A lower bound worked in full for H₂AsPH₂ with As–H at 1.8 Å, (4e, 4o)

The model geometry is Cs, with these bond lengths in Å: As–P 2.35; P–H1, P–H2 1.43; As–H3, As–H4 1.53. Angles: H1–P–As 93°, H3–As–P 92°. Dihedrals: H1–P–As–H3 179°, H2–P–As–H3 −89°. From there As–H3 and As–H4 are set to 1.8 Å, the pieces moving rigidly. H is the Coulomb Hamiltonian of 4 electrons in the 4 natural orbitals of a ¹A′ CASSCF/cc-pVDZ solution, with 24 inner orbitals (18 a′, 6 a″) kept full.

Orbitals (Cs labels; main atomic weights):
1 (a′): σ(As–H); As 4p 52%, H3/H4 1s 46%
2 (a″): σ(As–H); H3/H4 1s 53%, As 4p 46%
3 (a″): σ*(As–H); As 4p 51%, H3/H4 1s 47%
4 (a′): σ*(As–H); H3/H4 1s 49%, As 4p 41%

With E_pq = Σ_σ a†_pσ a_qσ, and leaving out the constant energy of the nuclei and inner orbitals, H = Σ h_pq E_pq + ½ Σ (pq|rs)(E_pq E_rs − δ_qr E_ps). The integrals below, rounded to whole millihartrees (mEh), define this finite model, whose lower bounds say nothing about the continuum. Those not related to them by permutation symmetry are zero.
h₁₁ = −1425, h₂₂ = −1431, h₃₃ = −1048, h₄₄ = −1067, h₁₄ = 8, h₂₃ = 20
(11|11) = 366, (22|22) = 374, (33|33) = 376, (44|44) = 408, (11|22) = 356, (11|33) = 347, (11|44) = 376, (22|33) = 363, (22|44) = 371, (33|44) = 369
(12|12) = 97, (13|13) = 58, (14|14) = 80, (23|23) = 86, (24|24) = 66, (34|34) = 97
(11|14) = 6, (11|23) = −29, (12|13) = −61, (12|24) = 63, (12|34) = −90, (13|24) = −59, (13|34) = 65, (14|22) = 26, (14|23) = −69, (14|33) = 21, (14|44) = 15, (22|23) = −24, (23|33) = −12, (23|44) = −38, (24|34) = −69

Enclose its lowest singlet energy E by a trial state and a certificate short enough to check.

Energy bounds are rounded outwards (lower ones down, upper ones up), and floors on eigenvalues and the certificate's constant are rounded down. Gaps come from the printed energies.

The determinant Φ with occupations |2200⟩ has E₀ = 2h₁₁ + 2h₂₂ + (11|11) + (22|22) + 4(11|22) − 2(12|12) = −3742. These orthogonal functions have its spin:
E₃₂²Φ/2, with coupling to Φ (23|23) = 86, lies −2h₂₂ + 2h₃₃ − (22|22) + (33|33) − 4(11|22) + 4(11|33) + 2(12|12) − 2(13|13) = 810 above it
E₄₁²Φ/2, with coupling to Φ (14|14) = 80, lies −2h₁₁ + 2h₄₄ − (11|11) + (44|44) − 4(11|22) + 4(22|44) + 2(12|12) − 2(24|24) = 880 above it
E₃₁E₄₂Φ, with squared norm 4 and coupling to Φ 4(13|24) − 2(14|23) = −98
E₄₂²Φ/2, with coupling to Φ (24|24) = 66
E₃₁²Φ/2, with coupling to Φ (13|13) = 58
On Φ and these, H − E₀ has the lower triangle [0; 86, 810; 80, 0, 880; −98, 318, 318, 3588; 66, 97, 97, −56, 876; 58, 97, 97, −56, 0, 814]. The coefficients 1, −0.11, −0.09, 0.04, −0.05, −0.04 give E ≤ −3742 − 27.4306/1.0307 ≤ −3768.61. Full CI, which is numerically exact, gives E ≤ −3788.627, so the correlation energy E₀ − E is 46.627 mEh.

On 4 electrons, H is a sum over pairs of K = (h + h′)/3 + v, where h and h′ act on the pair's two electrons and v is their repulsion. A singlet has on average 3 singlet and 3 triplet pairs. Each costs at least K's lowest eigenvalue for its spin (the D condition). The normalized pair 11 has 2×(−1425)/3 + 366 = −584.0, and 12 has (−1425 − 1431)/3 + 356 ± 97. Here are K's blocks, as rounded lower triangles, each with a floor on its eigenvalues that was proved by exact elimination.
Singlet 11, 14, 22, 23, 33, 44: [−584.0; 12.3, −374.7; 97.0, 89.1, −580.0; −86.3, −149.0, −24.5, −377.3; 58.0, 91.9, 86.0, −7.5, −322.7; 80.0, 25.0, 66.0, −97.6, 97.0, −303.3] ≥ −706.0
Singlet 12, 13, 24, 34: [−499.0; −83.3, −419.3; 91.7, −159.0, −395.7; −128.0, 88.7, −100.3, −239.0] ≥ −568.4
Triplet 12, 13, 24, 34: [−693.0; 38.7, −535.3; 34.3, −21.0, −527.7; 10.0, 41.3, 37.7, −433.0] ≥ −710.3
Triplet 14, 23: [−534.7; −31.0, −549.3] ≥ −573.9
So E ≥ −3×706.0 − 3×710.3 = −4248.9, a gap of 987% of the correlation energy.

Holes give the Q condition. The full shell has the Fock elements F₁₁ = −1425 + 366 + 2×356 − 97 + 2×347 − 58 + 2×376 − 80 = 864, F₂₂ = −1431 + 374 + 2×356 − 97 + 2×363 − 86 + 2×371 − 66 = 874, F₃₃ = −1048 + 376 + 2×347 − 58 + 2×363 − 86 + 2×369 − 97 = 1245, F₄₄ = −1067 + 408 + 2×376 − 80 + 2×371 − 66 + 2×369 − 97 = 1330, F₁₄ = −5 and F₂₃ = −20, and the energy tr(h + F) = −658. Its 4 holes have −F for h and the same repulsion, and form 3 singlet and 3 triplet pairs.
Singlet 11, 14, 22, 23, 33, 44: [−210.0; 10.8, −275.3; 97.0, 89.1, −208.7; −86.3, −149.0, −24.5, −257.3; 58.0, 91.9, 86.0, −7.5, −454.0; 80.0, 23.6, 66.0, −97.6, 97.0, −478.7] ≥ −598.7
Singlet 12, 13, 24, 34: [−126.3; −83.3, −298.0; 90.7, −159.0, −297.7; −128.0, 87.7, −100.3, −392.3] ≥ −470.6
Triplet 12, 13, 24, 34: [−320.3; 38.7, −414.0; 35.3, −21.0, −429.7; 10.0, 42.3, 37.7, −586.3] ≥ −606.2
Triplet 14, 23: [−435.3; −31.0, −429.3] ≥ −463.5
So E ≥ −658 − 3×598.7 − 3×606.2 = −4272.7, a gap of 1038%.

Subtracting squares first does better. Let γ_pq = ⟨E_pq⟩ and Γ_pq,rs = Σ_στ ⟨a†_pσ a†_qτ a_sτ a_rσ⟩ = Γ_qp,sr = Γ_rs,pq in a real state, so that ⟨H⟩ = Σ h_pq γ_pq + ½ Σ (pr|qs) Γ_pq,rs. ‖B‖² is ⟨B†B⟩ summed over any spin components, P†_pq = a†_p↑a†_q↓ + a†_q↑a†_p↓ (one term if p = q), and σ_pq = a†_p σ a_q with Pauli's matrices.
s₁ = ‖P†₁₂ − 0.52P†₁₃ + 0.48P†₂₄ − 0.17P†₃₄‖² = 3.0594 − 1.2704γ₁₁ − 1.2304γ₂₂ − 0.2993γ₃₃ − 0.2593γ₄₄ − 1.1368γ₁₄ + 1.2032γ₂₃ + Γ₁₂,₁₂ + Γ₁₂,₂₁ + 0.2704Γ₁₃,₁₃ + 0.2704Γ₁₃,₃₁ + 0.2304Γ₂₄,₂₄ + 0.2304Γ₂₄,₄₂ + 0.0289Γ₃₄,₃₄ + 0.0289Γ₃₄,₄₃ − 1.04Γ₁₂,₁₃ + 0.96Γ₁₂,₂₄ − 1.04Γ₁₂,₃₁ − 0.34Γ₁₂,₃₄ + 0.96Γ₁₂,₄₂ − 0.34Γ₁₂,₄₃ − 0.4992Γ₁₃,₂₄ + 0.1768Γ₁₃,₃₄ − 0.4992Γ₁₃,₄₂ + 0.1768Γ₁₃,₄₃ − 0.1632Γ₂₄,₃₄ − 0.1632Γ₂₄,₄₃
s₂ = ‖P†₂₂ + 0.9P†₁₁ + 0.18P†₃₃ + 0.18P†₄₄‖² = 1.8748 − 0.81γ₁₁ − γ₂₂ − 0.0324γ₃₃ − 0.0324γ₄₄ + 0.405Γ₁₁,₁₁ + 0.5Γ₂₂,₂₂ + 0.0162Γ₃₃,₃₃ + 0.0162Γ₄₄,₄₄ + 0.9Γ₁₁,₂₂ + 0.162Γ₁₁,₃₃ + 0.162Γ₁₁,₄₄ + 0.18Γ₂₂,₃₃ + 0.18Γ₂₂,₄₄ + 0.0324Γ₃₃,₄₄
s₃ = ‖P†₁₄ − 0.91P†₂₃ + 0.81P†₂₂ + 0.12P†₃₃‖² = 4.3267 − γ₁₁ − 1.4842γ₂₂ − 0.8425γ₃₃ − γ₄₄ + 1.6926γ₂₃ + Γ₁₄,₁₄ + Γ₁₄,₄₁ + 0.32805Γ₂₂,₂₂ + 0.8281Γ₂₃,₂₃ + 0.8281Γ₂₃,₃₂ + 0.0072Γ₃₃,₃₃ + 1.62Γ₁₄,₂₂ − 1.82Γ₁₄,₂₃ − 1.82Γ₁₄,₃₂ + 0.24Γ₁₄,₃₃ − 1.4742Γ₂₂,₂₃ + 0.0972Γ₂₂,₃₃ − 0.2184Γ₂₃,₃₃
s₄ = ‖P†₂₃ − 0.83P†₁₁ − 0.68P†₁₄ − 0.14P†₄₄‖² = 3.6333 − 1.1513γ₁₁ − γ₂₂ − γ₃₃ − 0.482γ₄₄ − 1.3192γ₁₄ + 0.34445Γ₁₁,₁₁ + 0.4624Γ₁₄,₁₄ + 0.4624Γ₁₄,₄₁ + Γ₂₃,₂₃ + Γ₂₃,₃₂ + 0.0098Γ₄₄,₄₄ + 1.1288Γ₁₁,₁₄ − 1.66Γ₁₁,₂₃ + 0.1162Γ₁₁,₄₄ − 1.36Γ₁₄,₂₃ − 1.36Γ₁₄,₃₂ + 0.1904Γ₁₄,₄₄ − 0.28Γ₂₃,₄₄
s₅ = ‖E₁₄ − 0.39E₂₃ + 0.19E₄₁ − 0.17E₃₂‖² = 0.0361γ₁₁ + 0.0289γ₂₂ + 0.1521γ₃₃ + γ₄₄ + 1.0361Γ₁₄,₄₁ + 0.181Γ₂₃,₃₂ + 0.38Γ₁₁,₄₄ − 0.4882Γ₁₂,₄₃ − 0.8446Γ₁₃,₄₂ + 0.1326Γ₂₂,₃₃
s₆ = ‖σ₃₄ − 0.86σ₂₁ + 0.84σ₄₃ − 0.69σ₁₂‖² = 2.2188γ₁₁ + 1.4283γ₂₂ + 2.1168γ₃₃ + 3γ₄₄ − 2.4314Γ₁₂,₁₂ − 1.2157Γ₁₂,₂₁ − 3.4112Γ₃₄,₃₄ − 1.7056Γ₃₄,₄₃ − 3.5604Γ₁₁,₂₂ + 2.8792Γ₁₃,₂₄ + 5.7584Γ₁₃,₄₂ + 2.8248Γ₁₄,₂₃ + 5.6496Γ₁₄,₃₂ − 5.04Γ₃₃,₄₄
s₇ = ‖P†₁₃ + 0.83P†₁₂ − 0.69P†₂₄ − 0.14P†₃₄‖² = 4.3692 − 1.6889γ₁₁ − 1.165γ₂₂ − 1.0196γ₃₃ − 0.4957γ₄₄ + 1.4254γ₁₄ − 1.8532γ₂₃ + 0.6889Γ₁₂,₁₂ + 0.6889Γ₁₂,₂₁ + Γ₁₃,₁₃ + Γ₁₃,₃₁ + 0.4761Γ₂₄,₂₄ + 0.4761Γ₂₄,₄₂ + 0.0196Γ₃₄,₃₄ + 0.0196Γ₃₄,₄₃ + 1.66Γ₁₂,₁₃ − 1.1454Γ₁₂,₂₄ + 1.66Γ₁₂,₃₁ − 0.2324Γ₁₂,₃₄ − 1.1454Γ₁₂,₄₂ − 0.2324Γ₁₂,₄₃ − 1.38Γ₁₃,₂₄ − 0.28Γ₁₃,₃₄ − 1.38Γ₁₃,₄₂ − 0.28Γ₁₃,₄₃ + 0.1932Γ₂₄,₃₄ + 0.1932Γ₂₄,₄₃
s₈ = ‖E₂₃ + 0.41E₁₄ + 0.1E₃₂ − 0.06E₄₁‖² = 0.0036γ₁₁ + 0.01γ₂₂ + γ₃₃ + 0.1681γ₄₄ + 0.1717Γ₁₄,₄₁ + 1.01Γ₂₃,₃₂ − 0.0492Γ₁₁,₄₄ − 0.038Γ₁₂,₄₃ + 0.808Γ₁₃,₄₂ + 0.2Γ₂₂,₃₃
s₉ = ‖P†₂₄ + 0.76P†₁₃ − 0.08P†₁₂ + 0.02P†₃₄‖² = 3.1688 − 0.584γ₁₁ − 1.0064γ₂₂ − 0.578γ₃₃ − 1.0004γ₄₄ + 0.1296γ₁₄ + 0.0816γ₂₃ + 0.0064Γ₁₂,₁₂ + 0.0064Γ₁₂,₂₁ + 0.5776Γ₁₃,₁₃ + 0.5776Γ₁₃,₃₁ + Γ₂₄,₂₄ + Γ₂₄,₄₂ + 0.0004Γ₃₄,₃₄ + 0.0004Γ₃₄,₄₃ − 0.1216Γ₁₂,₁₃ − 0.16Γ₁₂,₂₄ − 0.1216Γ₁₂,₃₁ − 0.0032Γ₁₂,₃₄ − 0.16Γ₁₂,₄₂ − 0.0032Γ₁₂,₄₃ + 1.52Γ₁₃,₂₄ + 0.0304Γ₁₃,₃₄ + 1.52Γ₁₃,₄₂ + 0.0304Γ₁₃,₄₃ + 0.04Γ₂₄,₃₄ + 0.04Γ₂₄,₄₃

In ⟨H⟩ − 147.5s₁ − 167.9s₂ − 64s₃ − 62s₄ − 38s₅ − 17s₆ − 30s₇ − 7s₈ − 0.9s₉, these coefficients change:
constant: −3.0594×147.5 − 1.8748×167.9 − 4.3267×64 − 3.6333×62 − 4.3692×30 − 3.1688×0.9 ≥ −1402.15
γ₁₁: −1425 + 1.2704×147.5 + 0.81×167.9 + 64 + 1.1513×62 − 0.0361×38 − 2.2188×17 + 1.6889×30 − 0.0036×7 + 0.584×0.9 ≈ −954.16
γ₂₂: −1431 + 1.2304×147.5 + 167.9 + 1.4842×64 + 62 − 0.0289×38 − 1.4283×17 + 1.165×30 − 0.01×7 + 1.0064×0.9 ≈ −914.22
γ₃₃: −1048 + 0.2993×147.5 + 0.0324×167.9 + 0.8425×64 + 62 − 0.1521×38 − 2.1168×17 + 1.0196×30 − 7 + 0.578×0.9 ≈ −900.15
γ₄₄: −1067 + 0.2593×147.5 + 0.0324×167.9 + 64 + 0.482×62 − 38 − 3×17 + 0.4957×30 − 0.1681×7 + 1.0004×0.9 ≈ −1003.83
γ₁₄: 16 + 1.1368×147.5 + 1.3192×62 − 1.4254×30 − 0.1296×0.9 ≈ 222.59
γ₂₃: 40 − 1.2032×147.5 − 1.6926×64 + 1.8532×30 − 0.0816×0.9 ≈ −190.28
Γ₁₁,₁₁: 183 − 0.405×167.9 − 0.34445×62 ≈ 93.64
Γ₁₂,₁₂: 356 − 147.5 + 2.4314×17 − 0.6889×30 − 0.0064×0.9 ≈ 229.16
Γ₁₂,₂₁: 97 − 147.5 + 1.2157×17 − 0.6889×30 − 0.0064×0.9 ≈ −50.51
Γ₁₃,₁₃: 347 − 0.2704×147.5 − 30 − 0.5776×0.9 ≈ 276.6
Γ₁₃,₃₁: 58 − 0.2704×147.5 − 30 − 0.5776×0.9 ≈ −12.4
Γ₁₄,₁₄: 376 − 64 − 0.4624×62 ≈ 283.33
Γ₁₄,₄₁: 80 − 64 − 0.4624×62 − 1.0361×38 − 0.1717×7 ≈ −53.24
Γ₂₂,₂₂: 187 − 0.5×167.9 − 0.32805×64 ≈ 82.05
Γ₂₃,₂₃: 363 − 0.8281×64 − 62 ≈ 248
Γ₂₃,₃₂: 86 − 0.8281×64 − 62 − 0.181×38 − 1.01×7 ≈ −42.95
Γ₂₄,₂₄: 371 − 0.2304×147.5 − 0.4761×30 − 0.9 ≈ 321.83
Γ₂₄,₄₂: 66 − 0.2304×147.5 − 0.4761×30 − 0.9 ≈ 16.83
Γ₃₃,₃₃: 188 − 0.0162×167.9 − 0.0072×64 ≈ 184.82
Γ₃₄,₃₄: 369 − 0.0289×147.5 + 3.4112×17 − 0.0196×30 − 0.0004×0.9 ≈ 422.14
Γ₃₄,₄₃: 97 − 0.0289×147.5 + 1.7056×17 − 0.0196×30 − 0.0004×0.9 ≈ 121.14
Γ₄₄,₄₄: 204 − 0.0162×167.9 − 0.0098×62 ≈ 200.67
Γ₁₁,₁₄: 12 − 1.1288×62 ≈ −57.99
Γ₁₁,₂₂: 97 − 0.9×167.9 + 3.5604×17 ≈ 6.42
Γ₁₁,₂₃: −122 + 1.66×62 = −19.08
Γ₁₁,₃₃: 58 − 0.162×167.9 ≈ 30.8
Γ₁₁,₄₄: 80 − 0.162×167.9 − 0.1162×62 − 0.38×38 + 0.0492×7 ≈ 31.5
Γ₁₂,₁₃: −58 + 1.04×147.5 − 1.66×30 + 0.1216×0.9 ≈ 45.71
Γ₁₂,₂₄: 126 − 0.96×147.5 + 1.1454×30 + 0.16×0.9 ≈ 18.91
Γ₁₂,₃₁: −122 + 1.04×147.5 − 1.66×30 + 0.1216×0.9 ≈ −18.29
Γ₁₂,₃₄: −118 + 0.34×147.5 + 0.2324×30 + 0.0032×0.9 ≈ −60.88
Γ₁₂,₄₂: 52 − 0.96×147.5 + 1.1454×30 + 0.16×0.9 ≈ −55.09
Γ₁₂,₄₃: −138 + 0.34×147.5 + 0.4882×38 + 0.2324×30 + 0.038×7 + 0.0032×0.9 ≈ −62.06
Γ₁₃,₂₄: −180 + 0.4992×147.5 − 2.8792×17 + 1.38×30 − 1.52×0.9 ≈ −115.28
Γ₁₃,₃₄: 130 − 0.1768×147.5 + 0.28×30 − 0.0304×0.9 ≈ 112.29
Γ₁₃,₄₂: −138 + 0.4992×147.5 + 0.8446×38 − 5.7584×17 + 1.38×30 − 0.808×7 − 1.52×0.9 = −95.79
Γ₁₃,₄₃: 42 − 0.1768×147.5 + 0.28×30 − 0.0304×0.9 ≈ 24.29
Γ₁₄,₂₂: 126 − 1.62×64 = 22.32
Γ₁₄,₂₃: −180 + 1.82×64 + 1.36×62 − 2.8248×17 ≈ −27.22
Γ₁₄,₃₂: −118 + 1.82×64 + 1.36×62 − 5.6496×17 ≈ −13.24
Γ₁₄,₃₃: 130 − 0.24×64 = 114.64
Γ₁₄,₄₄: 30 − 0.1904×62 ≈ 18.2
Γ₂₂,₂₃: −48 + 1.4742×64 ≈ 46.35
Γ₂₂,₃₃: 86 − 0.18×167.9 − 0.0972×64 − 0.1326×38 − 0.2×7 ≈ 43.12
Γ₂₂,₄₄: 66 − 0.18×167.9 ≈ 35.78
Γ₂₃,₃₃: −24 + 0.2184×64 ≈ −10.02
Γ₂₃,₄₄: −138 + 0.28×62 = −120.64
Γ₂₄,₃₄: −76 + 0.1632×147.5 − 0.1932×30 − 0.04×0.9 = −57.76
Γ₂₄,₄₃: −138 + 0.1632×147.5 − 0.1932×30 − 0.04×0.9 = −119.76
Γ₃₃,₄₄: 97 − 0.0324×167.9 + 5.04×17 ≈ 177.24
Sharing each, unrounded, among its equal moments gives new integrals, and a new K.
Singlet 11, 14, 22, 23, 33, 44: [−448.82; 11.46, −422.58; 6.42, 15.78, −445.37; −13.49, −20.23, −12.07, −399.74; 30.80, 81.06, 43.12, −51.94, −230.46; 31.50, 65.33, 35.78, −85.31, 177.24, −267.88] ≥ −454.67
Singlet 12, 13, 24, 34: [−444.14; −18.00, −353.91; 19.00, −105.54, −300.69; −61.47, 105.39, −120.47, −91.38] ≥ −454.60
Triplet 12, 13, 24, 34: [−343.13; 0.29, −329.10; −0.10, −9.75, −334.35; 0.59, 6.90, −0.71, −333.67] ≥ −343.49
Triplet 14, 23: [−316.09; −6.99, −313.84] ≥ −322.05
So E ≥ −1402.15 − 3×454.67 − 3×343.49 = −3796.63, a gap of 17%, and with the short trial state −3796.63 ≤ E ≤ −3768.61.

What each square buys, with the weights optimized afresh each time:
square | E ≥ with those up to it | E ≥ with all but it
s₁ | −4018 | −4043
s₂ | −3886.7 | −3970.8
s₃ | −3855.4 | −3854.7
s₄ | −3824.1 | −3841.9
s₅ | −3820.6 | −3807.2
s₆ | −3817.4 | −3820.0
s₇ | −3794.4 | −3817.4
s₈ | −3794.3 | −3794.4
s₉ | −3794.3 | −3794.3

A semidefinite program over all squares of aa, a†a† and a†a (DQG) certifies −3789.617 (a gap of 2.1%, in 0.04 s). Adding T1 and T2′, the sums of two squares of cubic operators whose three-electron terms cancel, gives −3788.630 (a gap of 0.0064%, in 0.09 s).